The two lowest ²P° levels of Ar¹⁵⁺, by Lehmann's method

Ar¹⁵⁺ has three electrons around a clamped point nucleus of charge Z = 18. In the continuum, H = Σᵢ(pᵢ²/2 − 18/rᵢ) + Σᵢ<ⱼ 1/rᵢⱼ hartree. The sector ²P° has spin 1/2, L = 1 and odd parity, with multiplets at E₁ ≤ E₂ ≤ …. Enclose E₁ and E₂.

Bounds and ranges are rounded outwards (lower ends down, upper ends up), with c and η rounded up. Gaps and the last table's ranges come from the printed numbers.

For a large nuclear charge Z, first-order perturbation theory gives:
order as Z → ∞ | configuration | energy | at Z = 18
1 | 1s²2p | −(9/8)Z² + 1.0935Z | −344.82
2 | 1s²3p | −(19/18)Z² + 0.8381Z | −326.91
3 | 1s²4p | −(33/32)Z² + 0.7462Z | −320.69

Lehmann's method needs a proved count of the ²P° levels below some ρ. Bazley's inequality 1/r₁₂ ≥ P(P r₁₂ P)⁻¹P gives solvable Hamiltonians below H, where P projects on pairs from a set of hydrogenic and compact Slater-type orbitals. All omitted orbitals of each l are lowered to the first of them (marked ≥) and feel no repulsion, so the lowest state that uses one is infinitely degenerate, and caps every bound.
orbitals | states | cap (core + omitted orbitals) | E₁ ≥ | E₂ ≥ | E₃ ≥
no repulsion | – | – | −364.5 | −342 | −334.125
1s, 2p–4p | 30 | ¹S + ≥5p at −322.200 | −349.117 | −330.554 | −324.131
1s, 2p–5p + 5 compact | 324 | ¹S + ≥6p at −317.793 | −346.087 | −327.881 | −321.552
1s, 2p–5p + 25 compact | 5984 | ¹S + ≥6p at −317.551 | −345.521 | −327.451 | −321.180
1s, 2p–8p + 25 compact | 8429 | ¹S + ≥9p at −315.051 | −345.519 | −327.440 | −321.145

From above, 450 Gaussians exp(−Σ aᵢⱼ rᵢ·rⱼ) times one component of a vector u, with u linear in the rᵢ, projected on ²P°, give E₁ ≤ −345.349270 and E₂ ≤ −327.25862. E₁ and E₂ are at least 17 apart; E₂ and E₃ are at least 6.1 apart. So exactly two levels lie below ρ = −321.145.

If (H − x)(H − ρ)/(H + c) is negative on a j-dimensional trial space, with H + c > 0, at least j levels lie between x and ρ. For normalized Ritz vectors ψᵢ with values Uᵢ, the inverse is needed only on Rᵢ = (H − Uᵢ)ψᵢ, and only from above (Goerisch). Split H into kinetic and potential energy, T + V. In this sector H ≥ −345.519, so a dilation gives 0.79T + V ≥ −345.519/0.79. Hence H + c ≥ 0.21(T + 40) for c = 446 ≥ 0.21 × 40 + 345.519/0.79. Heat kernels then give a matrix η ≥ ⟨Rᵢ,(T + 40)⁻¹Rⱼ⟩. As (ρ + c)/0.21 ≤ 595, level i loses about 595ηᵢᵢ/(ρ − Uᵢ) while that is well below the spacings. Otherwise a higher vector's loss can drag down the levels beneath it. The proved bounds solve the whole 2×2 problem, in ball arithmetic.
10 Gaussians (0.8 s):
  U₁ = −343.941, ‖R₁‖² = 29000, η₁₁ = 1.16, proved E₁ ≥ −410.2
  U₂ = −325.417, ‖R₂‖² = 34500, η₂₂ = 2.05, proved E₂ ≥ −367.2
30 Gaussians (3.2 s):
  U₁ = −345.277, ‖R₁‖² = 9850, loss ≈ 595 × 0.0737/24.1 = 1.8, proved E₁ ≥ −347.12
  U₂ = −327.185, ‖R₂‖² = 9000, loss ≈ 595 × 0.0628/6.04 = 6.2, proved E₂ ≥ −332.99
80 Gaussians (8.9 s):
  U₁ = −345.3464, ‖R₁‖² = 2930, loss ≈ 595 × 0.00303/24.2 = 0.074, proved E₁ ≥ −345.4208
  U₂ = −327.255, ‖R₂‖² = 2550, loss ≈ 595 × 0.00346/6.11 = 0.34, proved E₂ ≥ −327.591
200 Gaussians (35 s):
  U₁ = −345.34920, ‖R₁‖² = 691, loss ≈ 595 × 9.61×10⁻⁵/24.2 = 0.0024, proved E₁ ≥ −345.35157
  U₂ = −327.25855, ‖R₂‖² = 658, loss ≈ 595 × 9.94×10⁻⁵/6.11 = 0.0097, proved E₂ ≥ −327.26822
450 Gaussians (130 s):
  U₁ = −345.349270, ‖R₁‖² = 169, loss ≈ 595 × 2.15×10⁻⁵/24.2 = 5.3×10⁻⁴, proved E₁ ≥ −345.349799
  U₂ = −327.25862, ‖R₂‖² = 153, loss ≈ 595 × 2.54×10⁻⁵/6.11 = 0.0025, proved E₂ ≥ −327.26109

Lower bounds with 450 Gaussians, and gaps relative to binding energies of about 32.4 and 14.4:
method | E₁ | E₂
comparison Hamiltonian | −345.519 (0.52%) | −327.440 (1.3%)
Lehmann without the weight 1/(H + c) | −353.35 (25%) | −351.3 (167%)
one vector, ρ = the next comparison level | −345.349950 (0.0021%) | −327.26109 (0.017%)
one vector, ρ = the bound just proved for the level above | −345.349945 (0.0021%) | −327.26109 (0.017%)
both vectors together | −345.349799 (0.0016%) | −327.26109 (0.017%)
For E₁, moving ρ from −327.440 to −321.145 by including the higher vector narrows the gap by a factor of 1.3.

The ²P° continuum starts at the lowest ¹S level of Ar¹⁶⁺, which a separate calculation puts in [−312.90723, −312.90718]. The best enclosures follow, with each binding energy also written as 128/ν². The last two columns are the trial states', and uncertified.
i | Eᵢ | Eᵢ − E₁ | binding | ν | ⟨Σrᵢ⟩ | repulsion
1 | [−345.349799, −345.349270] | 0 | [32.44204, 32.44262] | [1.986309, 1.986328] | 0.478 | 18.61
2 | [−327.26109, −327.25862] | [18.0881, 18.0912] | [14.3513, 14.3540] | [2.98619, 2.98648] | 0.944 | 14.40